Sum-rule bounds on the polarizability of Fe²⁴⁺ (1¹S)

Fe²⁴⁺ has H = −½∇₁² − ½∇₂² − 26/r₁ − 26/r₂ + 1/r₁₂, in atomic units, in the continuum, with a fixed nucleus. ψ is its lowest ¹S state, 1¹S. With s = |⟨n|z₁ + z₂|ψ⟩|² for each state n at ω above ψ, bound α = 2Σs/ω through the sums m_k = Σsωᵏ, using Hylleraas trial functions φ: exponentials times polynomials in r₁, r₂ and r₁₂, integrated in interval arithmetic. Bounds are rounded outwards. Widths are taken from the printed bounds; other table entries, intermediate steps and diagnostics use unrounded values.

Temple's L and the gap G are rounded down. The table's values of τ and the margin after “within” are rounded up.

Dropping the repulsion lowers every level, so the second ¹S level of Fe²⁴⁺ is above the bare 1s2s energy, β = −338(1 + 1/4) = −845/2 = −422.5. The 252-term function has the energy U = −659.907333202 and variance 0.002142, so Temple gives L = U − 0.002142/237.4 ≈ −659.90734223.

With R the sum of the two position vectors and P the total momentum, m₀ = ⟨R²⟩/3, m₁ = 1 and m₂ = ⟨P²⟩/3. φ = exp(−ζ(r₁ + r₂)), with ζ = 411/16, has E = −ζ² ≈ −659.847656, so by Eckart its angle to the 1¹S state has tan θ ≤ τ = √((E − L)/(β − E)) = √(0.059686/237.35) ≈ 0.01586. Expanding ⟨ψ|A|φ⟩ about either state shows that their means differ by at most τ(Δ + Δ_ψ), with Δ and Δ_ψ the standard deviations of A in φ and ψ. For A ≥ 0, Cauchy–Schwarz also gives Weinhold's ⟨A⟩ ≥ (a − τΔ)²/(a(1 + τ²)). The gap limits Δ_ψ: Aψ holds the excitation energy ½⟨|∇A|²⟩, so Δ_ψ² ≤ ⟨|∇A|²⟩/(2(β − U)). For A = R², φ has the mean a = 6/ζ² ≈ 0.009093 and mean square 75/ζ⁴ ≈ 0.0001723, so Δ = 0.009464. Here |∇A|² = 8A, so Δ_ψ² ≤ 0.01685X for the unknown X = ⟨A⟩. Then X ≤ 0.009243 + 0.002058√X, and X ≤ 0.009444. From below, ⟨A⟩ ≥ (0.009093 − 0.01586×0.009464)²/(0.009093×1.0003) ≈ 0.00879.

Half of the kinetic energy T binds each electron by at most 676, so T ≤ 2(H + 1352). The error δ = φ − ψ cos θ has ‖δ‖² = sin²θ and carries all of φ's excess energy, so ⟨δ|T|δ⟩ ≤ 2(0.0597 + 0.000251×692.1) < 0.468. For A ≥ 0, √⟨A⟩ obeys the triangle inequality. For A = P², φ has the mean a = 2ζ² ≈ 1320. A ≤ 4T, so cos θ √⟨A⟩ is within √(4×0.467) ≈ 1.37 of √a = 36.33, and ⟨A⟩ lies in [1220, 1430].

Each row takes the same L, and all terms up to a total degree, with the exponents (26, 26) from degree 1 and (31, 31) from degree 6. The coefficients minimize E, but at degree 1 they are then rounded to two digits:
degree | terms | seconds | E − L | τ | ⟨R²⟩ in φ | in ψ | ⟨P²⟩ in φ | in ψ
0 | 1 | 0.52 (mostly shared set-up) | 0.0597 | 0.0159 | 0.009093 | [0.00879, 0.00945] | 1320 | [1220, 1430]
1 | 3 | 0.068 | 0.0114 | 0.00694 | 0.009052 | [0.00892, 0.00921] | 1329 | [1285, 1373]
2 | 7 | 0.080 | 0.000939 | 0.00199 | 0.009114 | [0.009076, 0.009158] | 1327 | [1314, 1340]
3 | 13 | 0.12 | 0.000210 | 0.000942 | 0.009110 | [0.009092, 0.009132] | 1327 | [1320, 1333]
4 | 22 | 0.21 | 6.30×10⁻⁵ | 0.000516 | 0.0091106 | [0.009100, 0.009122] | 1326.5 | [1323.2, 1329.8]
6 | 50 | 1.1 | 1.06×10⁻⁵ | 0.000212 | 0.0091106 | [0.0091066, 0.0091153] | 1326.5 | [1325.1, 1327.9]
8 | 95 | 2.4 | 9.30×10⁻⁶ | 0.000198 | 0.0091106 | [0.0091068, 0.0091150] | 1326.5 | [1325.2, 1327.8]
12 | 252 | 15 | 9.02×10⁻⁶ | 0.000195 | 0.0091106 | [0.0091069, 0.0091149] | 1326.5 | [1325.2, 1327.8]

By the last row, m₀ lies in [0.0030356, 0.0030383] and m₂ ≤ 442.6. Cauchy–Schwarz gives Kirkwood's α ≥ 2m₀²/m₁ ≥ 1.843×10⁻⁵. Temple's bound on 2¹P, −415.8995, shows that every ω ≥ G = 244.0, so α ≤ 2m₀/G ≤ 2.491×10⁻⁵ (Unsöld). Better, summing s(ω − G)(ω − x)²/ω ≥ 0 gives α ≤ 2[m₂ − (G + 2x)m₁ + x(x + 2G)m₀]/(Gx²), which at x = 770 is 2[442.6 − 1784 + 2943]/1.447×10⁸ < 2.215×10⁻⁵.

The line to 2¹P, enclosed with both states' largest functions, has s in [0.001614, 0.001627] at ω = 244.0, and supplies [0.00001323, 0.00001334]. Removing it leaves m₀ in [0.001409, 0.001424], m₁ in [0.6030, 0.6061] and m₂ ≤ 347, all above the bare 1s3p level, at G = 284.3. The same two inequalities, on the unrounded values, then put α in [0.0000197, 0.0000218].

The result, [0.0000197, 0.0000218], is 10% of its middle wide, while m₀ is known to 0.089%. Solving the first-order equation in a basis of P functions gives 2.08×10⁻⁵ (uncertified).